Quantum bond vibrations in a C₃₀H₁₈ skeleton with seven six-membered rings

In a Su–Schrieffer–Heeger model without Coulomb terms, 30 π electrons in all, each of spin ½, move on 30 carbon atoms, bonded along 1–2–3–4–5–6–7–8–9–10–11–12–13–14–15–16–17–18–1, 3–16, 5–14, 7–12, 10–22–21–20–19–11, 20–26–27–28–29–30–25–26, 21–23–24–25. The one-electron matrix h has −t on each of the 36 bonds, and each t is the coordinate of its own untruncated oscillator, with the potential (t − 1)²/κ and the quantum ω. In units of an unstrained bond's hopping, κ = 0.6 and ω = 0.05. Enclose the ground energy E, counted from the free oscillators' zero-point energy.

Bounds are rounded outwards (lower ones down, upper ones up), and both terms of a bond's energy are rounded so as to lower it. The tables' gaps come from the printed numbers.

At t = 1, det(x + h) = (x − 1)(x + 1)(x² − 2)²(x²⁴ − 31x²² + 413x²⁰ − 3105x¹⁸ + 14557x¹⁶ − 44436x¹⁴ + 89625x¹² − 118859x¹⁰ + 101288x⁸ − 53023x⁶ + 15772x⁴ − 2315x² + 121). The occupied Hückel levels are −2.548, −2.415, −2.233, −1.956, −1.713, −1.540, −1.414, −1.414, −1.233, −1.160, −1.000, −0.913, −0.697, −0.517, −0.330, which before rounding give −42.164. A Lewis structure that doubles 1–18, 2–3, 4–5, 6–7, 8–9, 10–22, 11–19, 12–13, 14–15, 16–17, 20–21, 23–24, 25–30, 26–27, 28–29, at t = 1.6, gives E ≤ −15·2.6 = −39.

At any geometry the electrons' energy is at least −tr|X|, with X = h − μ, and tr|X| ≤ tr(A + XA⁻¹X)/2 for every matrix A > 0. That is quadratic in the t's, so H lies above a set of softened harmonic oscillators. For μ = 0 and a diagonal A, each atom adds −A/2. A bond gains −ct², with c the mean of 1/A on its two atoms, and its ground energy is −c/(1 − κc) + (ω/2)(√(1 − κc) − 1).
A = 2.2, as in McClelland's bound, gives E ≥ −30·1.1 − 36(0.625 + 0.0037) = −55.6332. Better, take A = 2 on the 18 atoms with two bonds and 2.4 on the twelve atoms with three bonds:
eight bonds of type 2–2: c = 1/2, 1 − κc = 7/10, energy −0.7143 − 0.0041
20 bonds of type 2–3: c = 11/24, 1 − κc = 29/40, energy −0.6322 − 0.0038
eight bonds of type 3–3: c = 5/12, 1 − κc = 3/4, energy −0.5556 − 0.0034
So E ≥ −(18·2 + 12·2.4)/2 − 8·0.7184 − 20·0.636 − 8·0.559 = −55.3392.

From above, relaxing the bonds to t = 1 + κp, with p the bond order, moves the levels to −3.40, −3.24, −2.99, −2.65, −2.32, −2.12, −1.95, −1.92, −1.68, −1.56, −1.31, −1.29, −0.99, −0.78, −0.52, at an elastic cost of 7.659. From the unrounded levels, that determinant gives E ≤ −49.785, and mixing in states with one phonon and one electron–hole pair gives E ≤ −49.837 (50 ms). The unrounded levels' HOMO–LUMO gap goes from 0.660 to 1.047. The tables give upper minus lower bound relative to the upper bound's gain over Hückel, here 7.673. The choice A = |X|, with μ at the Fermi level, makes the inequality exact at one geometry. At the relaxed one its diagonal is 1.84, 1.78, 2.14, 1.68, 2.15, 1.69, 2.13, 1.79, 1.79, 2.13, 2.09, 2.10, 1.71, 2.14, 1.68, 2.14, 1.78, 1.84, 1.75, 2.09, 2.13, 1.72, 1.80, 1.80, 2.13, 2.10, 1.81, 1.85, 1.86, 1.80. The first two rows are worked above, and each later bound is a separate certificate with a full matrix A.
A | E ≥ | gap
a number | −55.6332 | 76%
by number of bonds | −55.3392 | 72%
|X| with every t ≈ 1.35 | −50.140 | 3.9%
|X| at the relaxed geometry | −49.990 | 2.0%
optimized (20 ms) | −49.989 | 2.0%

At the relaxed geometry the comparison potential touches the true one and is convex, so for classical nuclei that geometry is the global minimum (to 10⁻⁶ in energy). The optimized A leaves frequencies of 0.66 to 0.87 times ω. Against the determinant it loses 0.204, 0.62% of that in the potential's minimum and 99.38% in zero-point energy, while the phonon admixture gains 0.052. Uncertified:
bonds | Hückel p | relaxed t | mean t in the lower bound
1–2, 17–18 | 0.74 | 1.46 | 1.46
1–18 | 0.58 | 1.32 | 1.33
2–3, 16–17 | 0.53 | 1.30 | 1.30
3–4, 15–16 | 0.61 | 1.38 | 1.37
3–16 | 0.48 | 1.29 | 1.29
4–5 | 0.59 | 1.36 | 1.36
5–6 | 0.57 | 1.33 | 1.33
5–14 | 0.47 | 1.28 | 1.28
6–7 | 0.64 | 1.41 | 1.40
7–8 | 0.49 | 1.26 | 1.26
7–12 | 0.49 | 1.29 | 1.29
8–9 | 0.79 | 1.50 | 1.49
9–10 | 0.48 | 1.26 | 1.26
10–11 | 0.52 | 1.32 | 1.31
10–22 | 0.62 | 1.38 | 1.38
11–12 | 0.44 | 1.24 | 1.24
11–19 | 0.63 | 1.39 | 1.39
12–13 | 0.66 | 1.42 | 1.41
13–14 | 0.56 | 1.33 | 1.33
14–15 | 0.60 | 1.36 | 1.36
19–20 | 0.61 | 1.37 | 1.37
20–21 | 0.52 | 1.32 | 1.32
20–26 | 0.46 | 1.26 | 1.26
21–22 | 0.60 | 1.37 | 1.36
21–23, 24–25 | 0.50 | 1.28 | 1.28
23–24 | 0.78 | 1.49 | 1.48
25–26 | 0.54 | 1.34 | 1.34
25–30 | 0.58 | 1.35 | 1.35
26–27 | 0.59 | 1.35 | 1.35
27–28 | 0.70 | 1.43 | 1.42
28–29 | 0.62 | 1.37 | 1.37
29–30 | 0.70 | 1.43 | 1.43

one change | range of relaxed t | E ≥, relaxed A | E ≥, optimized A | E ≤ | gap
ω = 0.03 | as above | −49.909 | −49.908 | −49.816 | 1.2%
ω = 0.3 | as above | −51.015 | −50.973 | −50.055 | 12%
ω = 0.5 | as above | −51.834 | −51.726 | −50.197 | 19%
ω = 1 | as above | −53.882 | −53.512 | −50.475 | 37%
κ = 0.1 | 1.04 to 1.08 | −43.471 | −43.470 | −43.440 | 2.4%
κ = 0.2 | 1.09 to 1.16 | −44.775 | −44.775 | −44.717 | 2.3%
κ = 0.3 | 1.13 to 1.24 | −46.079 | −46.079 | −45.995 | 2.2%
κ = 1.2 | 1.43 to 2.04 | −57.832 | −57.829 | −57.565 | 1.7%
κ = 1.5 | 1.51 to 2.33 | −61.772 | −61.768 | −61.457 | 1.6%